Extending a lower bound as orbitals are added: 5 electrons in 5 orbitals of the radical anion of guanidine with the three bonds at N3 each 24° out of plane

CH₅N₃⁻, the radical anion of guanidine (SMILES NC(N)=N, with its heavy atoms numbered from the left), with the three bonds at N3 each 24° out of plane. Bond lengths in Å: N1–C 1.48; C–N4 1.37; N3–H8 1.04. We keep 5 electrons in 5 localized ROHF/6-31G orbitals of the doublet, and freeze the other 28. Filled in the mean field: 1 = σ(N3–H8), 2 = σ(N1–C). Half filled: 3 = π*(C–N4). Empty: 4 = σ*(N3–H8), 5 = σ*(N1–C).

Let a_p and b_p remove an up and a down electron from orbital p, and E_pq = a_p†a_q + b_p†b_q. Then H = Σ h_pq E_pq + ½ Σ (pq|rs) (E_pq E_rs − δ_qr E_ps) is defined by these rounded integrals, with h_pq = h_qp and (pq|rs) = (qp|rs) = (rs|pq). Any others are set to zero. That can drop small repulsion integrals, apart from their mean field, which we add to h. With that and the rounding, this H is only a model of the active space. Energies are in millihartree.
h11 = −2046, h22 = −2201, h33 = −1254, h44 = −1091, h55 = −1222, h13 = 42, h14 = −105, h15 = −9, h23 = −7, h24 = −3, h25 = 77, h34 = 15, h35 = 48, h45 = 17
(11|11) = 724, (11|22) = 246, (11|33) = 255, (11|44) = 653, (11|55) = 262, (22|22) = 736, (22|33) = 383, (22|44) = 243, (22|55) = 647, (33|33) = 444, (33|44) = 257, (33|55) = 413, (44|44) = 640, (44|55) = 259, (55|55) = 641
(13|13) = 10, (14|14) = 168, (23|23) = 24, (25|25) = 157, (34|34) = 19, (35|35) = 27
(11|12) = −3, (11|13) = 28, (11|14) = 45, (11|15) = 12, (11|25) = −28, (11|34) = −50, (11|35) = 9, (11|45) = 3, (22|13) = −21, (22|14) = 17, (22|23) = −22, (22|25) = 45, (22|34) = 33, (22|35) = −48, (22|45) = −5, (33|12) = −3, (33|13) = −27, (33|14) = 20, (33|15) = −3, (33|23) = 29, (33|24) = 6, (33|25) = −70, (33|34) = 42, (44|13) = 28, (44|14) = 31, (44|15) = 10, (44|25) = −28, (44|34) = −47, (44|35) = 8, (44|45) = 3, (55|13) = −25, (55|14) = 24, (55|15) = −3, (55|23) = −13, (55|25) = −11, (55|34) = 38, (55|35) = −25
(13|14) = −22, (13|23) = −4, (13|25) = 8, (13|34) = −11, (14|23) = 3, (14|25) = −8, (14|34) = 21, (14|45) = 5, (23|24) = 5, (23|25) = −30, (23|34) = 6, (23|35) = −9, (23|45) = −3, (24|25) = −5, (25|34) = −11, (25|35) = −21, (25|45) = −3, (35|45) = 5

We have numbered the empty orbitals roughly in order of falling occupation, from a preliminary diagonalization of the whole active space. We begin with orbitals 1 to 4, dropping every term of H that has another, and then bring back orbital 5. H, E₀, the operators and the sums over orbitals always refer to the orbitals kept so far.

E₀ is the lowest energy of this finite-basis H for 5 electrons with total spin 1/2. ⟨H⟩ is linear in the moments γ_pq = ⟨E_pq⟩ and Γ(pq|rs) = ⟨E_pq E_rs⟩ − δ_qr γ_ps, the spin-free one- and two-electron reduced density matrices (RDMs). As H is real, we can take the state to be real, with γ_pq = γ_qp and Γ(pq|rs) = Γ(rs|pq) = Γ(qp|sr). Minimizing ⟨H⟩ over all values of the moments that meet a chosen set of necessary conditions is a semidefinite program, and gives a lower bound (the variational 2-RDM method, or bootstrap).

Our operators are the excitations E_pq, the triplet excitations M_pq = √6 b_p†a_q, the singlet pairs S_pq = b_q a_p + b_p a_q, the triplet pairs T_pq = √6 a_q a_p, the hole pairs S† and T†, and c_p = √2 a_p and c†. The square roots only clear fractions. Averaging a state over all directions of its spin leaves γ and Γ unchanged, so we always do so, for trial states too. Then γ and Γ determine the averages of our operators' products. Normal ordering gives
⟨M_pq†M_rs⟩ = 3δ_pr γ_qs − Γ(qp|rs) − 2Γ(qs|rp)
⟨S_pq†S_rs⟩ = Γ(pr|qs) + Γ(ps|qr)
⟨T_pq†T_rs⟩ = Γ(pr|qs) − Γ(ps|qr)
For holes, add 2δ_pq w_rs + 2δ_rs w_pq − δ_ps w_rq − δ_rq w_ps to each Γ(pq|rs), where w = δ − γ.

The N-representability conditions that we impose are:
- Sum rules, two for the number of electrons and one for the total spin: Σ γ_pp = 5, Σ_r Γ(pq|rr) = 4γ_pq and Σ Γ(pq|qp) = −4.
- Box bounds: 0 ≤ γ_pp ≤ 2, 0 ≤ Γ(pp|qq) ≤ 4, and any other γ is within ±1 and Γ within ±2.
- ⟨A†A⟩ ≥ 0 for each single operator A above.
- The square O†O has ⟨O†O⟩ ≥ 0 for every real combination O of the operators in a chosen basis, so that their moment matrix ⟨A†B⟩ is positive semidefinite. It has a block for each type of operator, and the constant 1 counts as type E. Complete blocks give the P (S, T), Q (S†, T†) and G (E, M) conditions.

This H is small enough to diagonalize, so we do that first. To make a trial state, we take the main kets of the exact lowest state, and optimize and round their amplitudes. This trial state, which we don't normalize, gives an upper bound. In its kets, pq creates the singlet pair a_p†b_q† + a_q†b_p†, pp creates a_p†b_p†, and a lone p creates a_p†.
ψ = 500|11 22 3⟩ − 47|22 44 3⟩ − 8|22 33 4⟩ + 8|22 44 1⟩ + 7|13 22 4⟩ + 3|11 22 4⟩ + 3|14 22 3⟩ + 2|11 34 2⟩ + |11 33 4⟩
Its energy is U ≈ −6078.666, and its correlation energy, counted from its first ket, is 16.7. The orbitals hold 1.98, 2.00, 1.00 and 0.02 electrons. By the gap we mean U minus the lower bound, and by a gain or loss a rise or fall of the lower bound. We also solve with complete blocks beforehand, and use that bound and E₀ to judge our progress and decide when to stop.

We start with the operators that come nearest to annihilating ψ, those whose ⟨A†A⟩ in ψ is under 0.3 times its average over all states with this number and spin:
Block E: E12, E13, E14, E21, E23, E24, E34, E44
Block M: all but M31, M32, M33, M41, M42 and M43
Block S: S14, S24, S33, S34, S44
Block S†: all but S34† and S44†
Block T: T14, T24, T34
Block T†: all but T34†
Block c: c4
Block c†: c1†, c2†
The bound is then −6694.

At each step we look for single operators or small groups that would rule out the current minimizer, and shortlist them, mainly by cheap estimates that use ψ. We try each candidate by solving again, and keep the one that raises the bound most per operator. Those that we show or work through are picked afterwards: the winner, and a sample that favours large gains and violations. Choices are made before rounding, and ties or very near ties are broken arbitrarily. Gains, losses and computed bounds follow from the rounded gaps, so a very small gain or loss shows as zero. Moments, matrix entries, weights and other diagnostics are each rounded from unrounded values, so they can disagree in the last digits, or show as zero when small. Numbers are computed in floating point unless they are called proved. Proved bounds are rounded outwards, and the windows between them come from the printed numbers, as do percentages. By the minimizer we mean the optimal moments, taken near their analytic centre if they aren't unique.

In tables, O combines the new operators, and perhaps some already in the basis, so that its square has a negative average at the minimizer.

Steps 1 to 6, showing only what we keep:
step | gap | add | O | ⟨O†O⟩ | in ψ | gain
1 | 615 | M41 | M13 − M14 + M41 | −18 | 4.8 | 506
2 | 108.7 | S34† | S22† + 0.9 S34† | −6.4 | 0.80 | 102.2
3 | 6.47 | S44† | S11† + 0.1 S44† | −0.032 | 0.0012 | 3.51
4 | 2.961 | M33 | M14 + 0.1 M33 − 0.1 M41 | −0.031 | 0.024 | 1.562
5 | 1.399 | M43 | M14 − 0.1 M41 − 0.05 M43 + 0.02 M33 | −0.0051 | 0.0045 | 0.541
6 | 0.858 | M31 | M24 − 0.05 M31 | −0.0063 | 0.0075 | 0.525

With 6 operators added, the gap is 0.333. We stop here, and accept this gap against the 0.100 that complete blocks would leave. We try removing each operator in turn, and drop 18 that add little. We keep these, with a gap of 0.339:
Complete blocks: S†
Block M: all but M12, M22, M32 and M42
Block S: S14, S33, S34, S44
Block T†: all but T14† and T34†

The sum-of-squares certificate for the conditions that we chose, rounded to rational numbers and verified in exact arithmetic, proves E₀ ≥ −6079.006.

With the trial state, we have proved −6079.006 ≤ E₀ ≤ −6078.665, a window of 0.341, or 2.0% of ψ's correlation energy. Our earlier diagonalization gave E₀ ≈ −6078.688, so the lower bound is off by 0.318 and the upper by 0.023.

Now bring back orbital 5, σ*(N1–C). That can lower E₀, so the last lower bound need not hold.

As before, we first diagonalize H, solve with complete blocks, and make a trial state:
ψ = 100|11 22 3⟩ − 9|22 44 3⟩ − 8|11 55 3⟩ − 2|11 33 5⟩ − 2|11 55 2⟩ − 2|22 33 4⟩ + 2|22 44 1⟩ + |11 23 5⟩ + |13 22 4⟩ + |44 55 3⟩
Its energy is U ≈ −6091.942, and its correlation energy, counted from its first ket, is 30. The orbitals hold 1.98, 1.99, 1.00, 0.02 and 0.01 electrons.

With the basis that we have, the bound is −8488.

The dual solution is a certificate: it writes ⟨H⟩ as the bound plus nonnegative terms, such as weighted squares. A term's slack is its value in ψ, so the slacks add up to the gap and show where the bound, or ψ, falls short. In a tight certificate, an operator's square can therefore have a large weight only if the operator nearly annihilates ψ. A certificate's split into squares isn't unique, so squares that we quote in different places can come from different splits.

No operator in the basis acts on the new orbital yet. So for as long as box bounds account for over 30% of the gap, we try whole classes of operators that do, and keep the class that gains most per operator if it closes at least a fifth of the gap. The gap is 2396.
Terms with most slack, taking at most one from each block: 157(2 + Γ(25|25)) has 289; 129(2 + Γ(22|25)) has 256.
The off-diagonal moments that lower the minimizer's energy most, relative to ψ, are Γ(25|25) = −2 (−0.16 in ψ; coefficient 157 in ⟨H⟩, counting every term with this moment), Γ(25|33) = 2 (−0.01 in ψ; coefficient −140 in ⟨H⟩), Γ(22|35) = 2 (0.00 in ψ; coefficient −96 in ⟨H⟩) and Γ(22|25) = −2 (−0.01 in ψ; coefficient 90 in ⟨H⟩).
add | gain
E15, E25, E35, E45 | 116
E15, E25, E35, E45, E51, E52, E53, E54, E55 | 755
E51, E52, E53, E54 | 55
M15, M25, M35, M45 | 818
M15, M25, M35, M45, M51, M52, M53, M54, M55 | 2039
M51, M52, M53, M54 | 843
S15, S25, S35, S45, S55 | 470
S15†, S25†, S35†, S45†, S55† | 1708
T15, T25, T35, T45 | 114
T15†, T25†, T35†, T45† | 171
We keep S15†, S25†, S35†, S45† and S55†.

The gap is 688.
Terms with most slack: 66(2 + Γ(23|35)) has 133; the square of S35† − 0.84 S22† − 0.63 S55† − 0.45 S25† + … with weight 34 has 75.
Off the diagonal, the energy is lowered most by Γ(22|35) = 2 (0.00 in ψ; coefficient −96 in ⟨H⟩), Γ(25|33) = 1.27 (−0.01 in ψ; coefficient −140 in ⟨H⟩) and γ25 = −1 (−0.01 in ψ; coefficient 154 in ⟨H⟩).
add | gain
E15, E25, E35, E45 | 6
E15, E25, E35, E45, E51, E52, E53, E54, E55 | 136
E51, E52, E53, E54 | 4
M15, M25, M35, M45 | 493
M15, M25, M35, M45, M51, M52, M53, M54, M55 | 640
M51, M52, M53, M54 | 483
S15, S25, S35, S45, S55 | 151
T15, T25, T35, T45 | 4
T15†, T25†, T35†, T45† | 446
We keep M15, M25, M35 and M45.

If a square averages to −v at the minimizer, forcing it up to zero should raise the bound by about kv²/2, where k is its stiffness. A new operator often gains more than that, since it allows other squares too. One extra solve gives the stiffness of every square: 1/k = gᵀ(∇²Φ)⁻¹g, where g is the gradient of that average with respect to the independent moments, and Φ = −μ Σ log det is the interior-point solver's barrier, summed over the blocks and scalar inequalities, at the central path's point with μ = gap/200.

Step 1. The gap is 195.2. We try 32 candidates, and show 11.
Slack in each block or other part of the certificate, leaving out any that rounds to zero: box bounds 1, single operators 2, M 61, S 4, S† 126, T† 1.
Terms with most slack: the square of S22† − 0.92 S35† + 0.69 S23† + 0.57 S55† + … with weight 39 has 71; the square of M25 − 0.35 M33 + 0.19 M35 − 0.17 M43 + … with weight 78 has 48.
(a) The minimizer has Γ(25|44) = −1.07 (0.00 in ψ; coefficient −56 in ⟨H⟩), γ44 = 0.11, Γ(22|44) = 0.13, Γ(24|42) = −0.08, Γ(24|45) = 0.54, Γ(44|55) = 0.19 and Γ(45|54) = −0.11. For O = M24 − M54,
⟨O†O⟩ = [3γ44 − 2Γ(22|44) − Γ(24|42)] + [3γ44 − 2Γ(44|55) − Γ(45|54)] + 2[Γ(24|45) + 2Γ(25|44)] = 0.15 + 0.06 − 3.20 = −2.99, against 0.05 in ψ.
Adding M54 would give the enlarged matrix the lowest eigenvalue −2.1, whose eigenvector's square has stiffness 17, which suggests a gain of 37. It gains 60.7.
(b) The minimizer has γ34 = −0.07 (0.00 in ψ; coefficient 30 in ⟨H⟩) and γ44 = 0.11 (0.02 in ψ). For A = T14† and B = T13†,
⟨A†A⟩ = 6 − 3γ11 − 3γ44 + Γ(11|44) − Γ(14|41) = 0
⟨A†B⟩ = −3γ34 + Γ(11|34) − Γ(13|41) = 0.32, ⟨B†B⟩ = 6 − 3γ11 − 3γ33 + Γ(11|33) − Γ(13|31) = 0.08
So O = A − 0.9B has ⟨O†O⟩ = −0.51, against 0.011 in ψ.
Adding T14† would give eigenvalue −0.33 and stiffness 59, so we expect 3.2. It gains 7.4.
(c) The minimizer has Γ(35|55) = 0.77 (0.00 in ψ; coefficient −50 in ⟨H⟩), Γ(33|55) = 0.15, Γ(35|53) = −0.04 and Γ(55|55) = 0. For O = S35 − S55,
⟨O†O⟩ = [Γ(33|55) + Γ(35|53)] + 2Γ(55|55) − 4Γ(35|55) = 0.11 + 0.00 − 3.08 = −2.97, against 0.04 in ψ.
Adding S35 and S55 would give eigenvalue −1.5 and stiffness 59, so we expect 66. They gain 36.9, and separately they gain 4.6 and 1.9.
Gains from other candidates: E32 and E35 → 22.8; E32, E35 and E44 → 37.5; E35 and E55 → 19.1; M42 → 23.5; M52 → 14.2; M55 → 39.9; S15 → 2.9; T35† → 46.3.
We keep M54, which moves an electron from σ*(N3–H8) to σ*(N1–C) and flips its spin. Since M54 takes an electron from the nearly empty σ*(N3–H8), it nearly annihilates ψ, and its square averages to only 0.052 there. The new certificate has M54 in the square of M54 − 0.67 M34 − 0.58 M24 + 0.13 M23 + …, with weight 32, and its cross terms with M54 supply −16 of the coefficient −22 of Γ(25|43) in ⟨H⟩.

Step 2. The gap is 134.5. We try 32 candidates.
Slack by part: single operators 2, M 44, S 4, S† 84, T† 1.
Off the diagonal, the energy is lowered most by γ25 = −0.43 (−0.01 in ψ; coefficient 154 in ⟨H⟩), Γ(25|33) = 0.31 (−0.01 in ψ; coefficient −140 in ⟨H⟩), Γ(25|25) = −0.44 (−0.16 in ψ; coefficient 157 in ⟨H⟩) and Γ(22|25) = −0.43 (−0.01 in ψ; coefficient 90 in ⟨H⟩).
As a check, we then solve for each operator not yet in block M, with these gains: M12 → 10.7; M22 → 12.2; M32 → 29.9; M42 → 31.4; M51 → 32.4; M52 → 11.8; M53 → 19.7; M55 → 35.2.
And for each not yet in block S: S11 → 8.9; S12 → 0.0; S13 → 0.8; S15 → 0.0; S22 → 0.0; S23 → 0.0; S24 → 0.0; S25 → 0.1; S35 → 4.7; S45 → 0.6; S55 → 6.3.
And for each not yet in block T†: T14† → 8.4; T15† → 2.7; T25† → 0.4; T34† → 0.6; T35† → 29.7; T45† → 29.4.
The best of these is also the best of our candidates. We keep M55, which flips the spin in σ*(N1–C).

Step 3. The gap is 99.3. We try 31 candidates, and show 7.
Terms with most slack: the square of S22† − 0.48 S23† − 0.36 S14† + 0.34 S55† + … with weight 99 has 27; the square of M25 + 0.46 M11 − 0.22 M55 − 0.18 M43 + … with weight 61 has 19.
Off the diagonal, the energy is lowered most by Γ(25|33) = 0.42 (−0.01 in ψ; coefficient −140 in ⟨H⟩), Γ(25|25) = −0.44 (−0.16 in ψ; coefficient 157 in ⟨H⟩), Γ(25|34) = 1.35 (0.00 in ψ; coefficient −22 in ⟨H⟩) and Γ(14|25) = 1.54 (0.00 in ψ; coefficient −16 in ⟨H⟩).
add | lowest eigenvector of the enlarged matrix | eigenvalue −v | eigenvector's square in ψ | k | kv²/2 | gain
E24, E51, E53 | 0.8 E24 + 0.4 E53 + 0.4 E51 | −0.95 | 0.43 | 44 | 20 | 21.4
E25, E41, E43 | 0.8 E25 − 0.5 E43 − 0.4 E41 | −1.4 | 0.52 | 28 | 27 | 24.2
M42 | 0.7 M15 + 0.6 M35 + 0.4 M42 − 0.1 M13 + … | −1.0 | 0.83 | 29 | 15 | 22.0
M53 | 0.7 M24 + 0.5 M53 − 0.3 M35 + 0.2 M23 + … | −1.1 | 0.69 | 22 | 13 | 19.9
S11 | S44 − 0.2 S14 + 0.2 S11 + 0.09 S33 + … | −0.10 | 0.024 | 1300 | 6.5 | 8.9
T35† | 0.8 T12† + 0.5 T35† + 0.4 T23† + … | −1.1 | 0.66 | 11 | 6.7 | 11.8
T45† | 0.7 T12† − 0.6 T23† − 0.4 T45† − 0.07 T13† + … | −1.7 | 1.1 | 11 | 16 | 22.0
We keep M42, which moves an electron from σ(N1–C) to σ*(N3–H8) and flips its spin. The new certificate has M42 in the square of M15 + 0.81 M35 − 0.33 M45 + 0.16 M42 + …, with weight 37, and its cross terms with M42 supply −20 of the coefficient −22 of Γ(25|34) in ⟨H⟩.

Step 4. The gap is 77.3. We try 30 candidates, and show 10.
add | eigenvector | −v | in ψ | k | kv²/2 | gain
E25, E31 | 0.8 E25 + 0.6 E31 | −0.59 | 0.31 | 25 | 4.4 | 4.7
E25, E31, E43 | 0.8 E25 + 0.5 E31 − 0.3 E43 | −0.80 | 0.35 | 30 | 10 | 11.4
M12 | 0.7 M15 − 0.7 M12 + 0.1 M35 + 0.06 M14 + … | −0.48 | 0.032 | 62 | 7.1 | 11.3
M32 | 0.8 M15 − 0.4 M35 − 0.4 M32 − 0.1 M23 + … | −0.66 | 0.49 | 32 | 7.0 | 14.4
M52 | 0.7 M25 − 0.4 M35 + 0.3 M34 − 0.2 M52 + … | −0.33 | 0.32 | 110 | 6.0 | 13.1
M53 | 0.6 M35 − 0.5 M24 − 0.4 M53 − 0.4 M25 + … | −0.64 | 0.54 | 31 | 6.3 | 12.6
S11 | S44 + 0.2 S11 + 0.08 S33 − 0.07 S14 + … | −0.10 | 0.025 | 1300 | 6.5 | 9.2
S13 | 0.8 S44 − 0.6 S34 + 0.2 S13 + 0.2 S14 + … | −0.048 | 0.064 | 450 | 0.5 | 1.6
T25† | 0.7 T25† − 0.6 T23† − 0.3 T24† − 0.2 T12† + … | −0.18 | 0.008 | 56 | 0.9 | 1.2
T35† | 0.8 T12† + 0.5 T35† + 0.4 T23† − 0.04 T13† + … | −1.1 | 0.67 | 11 | 6.7 | 14.1
We keep M32, which moves an electron from σ(N1–C) to π*(C–N4) and flips its spin.

Step 5. The gap is 62.9. We try 29 candidates, and show 10.
Terms with most slack: the square of S22† − 0.36 S23† − 0.3 S14† + 0.28 S55† + … with weight 124 has 18; the square of M35 + 0.38 M25 + 0.3 M23 − 0.28 M45 + … with weight 50 has 11.
(a) The minimizer has Γ(35|35) = −0.38 (0.00 in ψ; coefficient 27 in ⟨H⟩) and Γ(25|34) = 0.61 (0.00 in ψ; coefficient −22 in ⟨H⟩). For A = M35, B = M24 and C = M53,
⟨A†A⟩ = 3γ55 − 2Γ(33|55) − Γ(35|53) = 0.17
⟨A†B⟩ = −2Γ(23|54) − Γ(24|53) = −0.02, ⟨B†B⟩ = 3γ44 − 2Γ(22|44) − Γ(24|42) = 0.11
⟨A†C⟩ = −3Γ(35|35) = 1.14, ⟨B†C⟩ = −Γ(24|35) − 2Γ(25|34) = −0.70, ⟨C†C⟩ = 3γ33 − 2Γ(33|55) − Γ(35|53) = 2.97
So O = A − 0.7B − 0.5C has ⟨O†O⟩ = −0.64, against 0.77 in ψ.
Adding M53 would give eigenvalue −0.61 and stiffness 32, so we expect 6.0. It gains 11.2.
(b) The minimizer has Γ(14|14) = −0.31 (−0.18 in ψ; coefficient 168 in ⟨H⟩), Γ(11|11) = 1.88 and Γ(44|44) = 0.003. For O = S44 + 0.2 S11,
⟨O†O⟩ = 2Γ(44|44) + 0.08Γ(11|11) + 0.8Γ(14|14) = 0.006 + 0.150 − 0.248 = −0.092, against 0.049 in ψ.
Adding S11 would give eigenvalue −0.10 and stiffness 1500, so we expect 7.5. It gains 9.3.
(c) The minimizer has Γ(35|35) = −0.38 (0.00 in ψ; coefficient 27 in ⟨H⟩), Γ(33|33) = 0.08 and Γ(55|55) = 0. For O = S55 + 0.9 S33,
⟨O†O⟩ = 2Γ(55|55) + 1.62Γ(33|33) + 3.6Γ(35|35) = 0.00 + 0.13 − 1.37 = −1.24, against 0.03 in ψ.
Adding S55 would give eigenvalue −0.69 and stiffness 32, so we expect 7.6. It gains 5.7.
Gains from other candidates: E11, E25 and E33 → 6.6; E24, E51 and E53 → 4.3; E44 and E55 → 3.6; M22 → 6.8; S13 → 1.6; S35 → 0.7; T45† → 5.4.
We keep M53, which moves an electron from π*(C–N4) to σ*(N1–C) and flips its spin.

Step 6. The gap is 51.7. We try 26 candidates, and show 8.
(a) The minimizer has Γ(11|25) = −0.40 (−0.02 in ψ; coefficient −56 in ⟨H⟩) and Γ(12|51) = 0.23 (0.01 in ψ; coefficient 0 in ⟨H⟩). For A = T12† and B = T15†,
⟨A†A⟩ = 6 − 3γ11 − 3γ22 + Γ(11|22) − Γ(12|21) = 0.07
⟨A†B⟩ = −3γ25 + Γ(11|25) − Γ(12|51) = −0.40, ⟨B†B⟩ = 6 − 3γ11 − 3γ55 + Γ(11|55) − Γ(15|51) = 0.13
So O = A + 0.9B has ⟨O†O⟩ = −0.54, against 0.043 in ψ.
Adding T15† would give eigenvalue −0.33 and stiffness 55, so we expect 3.0. It gains 3.3.
(b) The minimizer has Γ(25|25) = −0.345 (−0.16 in ψ; coefficient 157 in ⟨H⟩), Γ(25|55) = −0.040 (0.00 in ψ; coefficient −22 in ⟨H⟩), γ22 = 1.93, γ25 = −0.07, γ55 = 0.065, Γ(22|55) = 0, Γ(25|52) = 0 and Γ(55|55) = 0. For O = M25 − 0.5 M55 − 0.2 M52,
⟨O†O⟩ = [3γ55 − 2Γ(22|55) − Γ(25|52)] + 0.25[3γ55 − 3Γ(55|55)] + 0.04[3γ22 − 2Γ(22|55) − Γ(25|52)] + 3Γ(25|55) + 1.2Γ(25|25) + 0.2[3γ25 − 3Γ(25|55)] = 0.195 + 0.049 + 0.232 − 0.120 − 0.414 − 0.018 = −0.076, against 0.085 in ψ.
Adding M52 would give eigenvalue −0.18 and stiffness 270, so we expect 4.4. It gains 10.2.
(c) The minimizer has Γ(14|14) = −0.31 (−0.18 in ψ; coefficient 168 in ⟨H⟩), Γ(11|11) = 1.89 and Γ(44|44) = 0.004. For O = S44 + 0.2 S11,
⟨O†O⟩ = 2Γ(44|44) + 0.08Γ(11|11) + 0.8Γ(14|14) = 0.008 + 0.151 − 0.248 = −0.089, against 0.049 in ψ.
Adding S11 would give eigenvalue −0.10 and stiffness 1600, so we expect 8.0. It gains 9.1.
Gains from other candidates: E11, E25 and E33 → 7.6; E44 and E55 → 3.0; M12 → 7.4; M51 → 2.5; S35 → 0.5.
We keep M52, which moves an electron from σ(N1–C) to σ*(N1–C) and flips its spin. To see why M25 and M52 go together, note that M25|11 55 3⟩ = −M52|11 22 3⟩. These kets have amplitudes −8 and 100 in ψ, so they cancel in M25 − 0.08 M52. Its square averages to 0.0027 in ψ, against 0.041 for M25 alone. The new certificate has M52 in the square of M25 + 0.21 M11 − 0.15 M52 − 0.12 M55 + …, with weight 122, and its cross terms with M52 supply 108 of the coefficient 157 of Γ(25|25) in ⟨H⟩.

Steps 7 to 16, showing only what we keep:
step | gap | add | O | ⟨O†O⟩ | in ψ | gain
7 | 41.5 | S11 | S44 + 0.2 S11 | −0.088 | 0.049 | 9.0
8 | 32.5 | M12 | M12 − M15 | −0.45 | 0.053 | 5.7
9 | 26.83 | T14† | T13† − T14† | −0.15 | 0.015 | 3.01
10 | 23.82 | S55 | S55 + 0.9 S33 | −0.34 | 0.030 | 1.76
11 | 22.06 | S22 | S55 + 0.1 S22 | −0.054 | 0.0032 | 2.09
12 | 19.97 | S13 | S44 − 0.5 S34 + 0.2 S13 + 0.1 S11 | −0.035 | 0.026 | 1.50
13 | 18.47 | E25, E31, E41, E43 | E25 − 0.3 E43 + 0.2 E31 − 0.1 E41 | −0.16 | 0.16 | 4.96
14 | 13.51 | E52 | E25 − 0.1 E41 − 0.1 E43 + 0.1 E52 | −0.012 | 0.031 | 2.61
15 | 10.90 | E22, E33 | E25 − 0.9 E33 + 0.5 E22 | −0.054 | 0.028 | 2.32
16 | 8.58 | T25† | T25† − 0.6 T23† | −0.023 | 0.0038 | 0.69

With 29 operators added, the gap is 7.89. We stop here to keep the program small. We try removing each operator in turn, and drop M43, S15† and S45†, which add little. The gap is then 8.12.

The sum-of-squares certificate for the conditions that we chose, rounded to rational numbers and verified in exact arithmetic, proves E₀ ≥ −6100.07. These are some of its main squares:
weight | operator | slack
222 | E25 − 0.15 E33 + 0.09 E52 + 0.08 E22 + … | 1.6
164 | S11† + 0.21 S13† + 0.11 S44† − 0.04 S34† + … | 0.2
141 | S44 − 0.38 S34 + 0.1 S11 + 0.07 S13 + … | 0.3
113 | M25 − 0.14 M24 − 0.13 M23 − 0.1 M21 + … | 1.0
65 | M14 + 0.41 M44 − 0.29 M34 + 0.2 M13 + … | 0.7
Note that E25|11 55 3⟩ = E52|11 22 3⟩. These kets have amplitudes −8 and 100 in ψ, so they cancel in E25 + 0.08 E52. Its square averages to 0.00091 in ψ, against 0.014 for E25 alone.
Note that S11†|22 44 3⟩ = S44†|11 22 3⟩. These kets have amplitudes −9 and 100 in ψ, so they cancel in S11† + 0.09 S44†. Its square averages to 0.0016 in ψ, against 0.034 for S11† alone.
Note that S44|22 44 3⟩ = S11|11 22 3⟩. These kets have amplitudes −9 and 100 in ψ, so they cancel in S44 + 0.09 S11. Its square averages to 0.0016 in ψ, against 0.034 for S44 alone.

With the trial state, we have proved −6100.07 ≤ E₀ ≤ −6091.94, a window of 8.13, or 27% of ψ's correlation energy. Our earlier diagonalization gave E₀ ≈ −6092.54, so the lower bound is off by 7.53 and the upper by 0.60.

Here is a summary, with the gaps that complete blocks would leave, alone and with the T1 and T2 conditions (⟨O†O + OO†⟩ ≥ 0 for every cubic O):
orbitals | operators kept | gap | with P, Q and G | with T1 and T2 too
4 | 30 | 0.339 | 0.100 | 0.023
5 | 56 | 8.12 | 1.842 | 0.628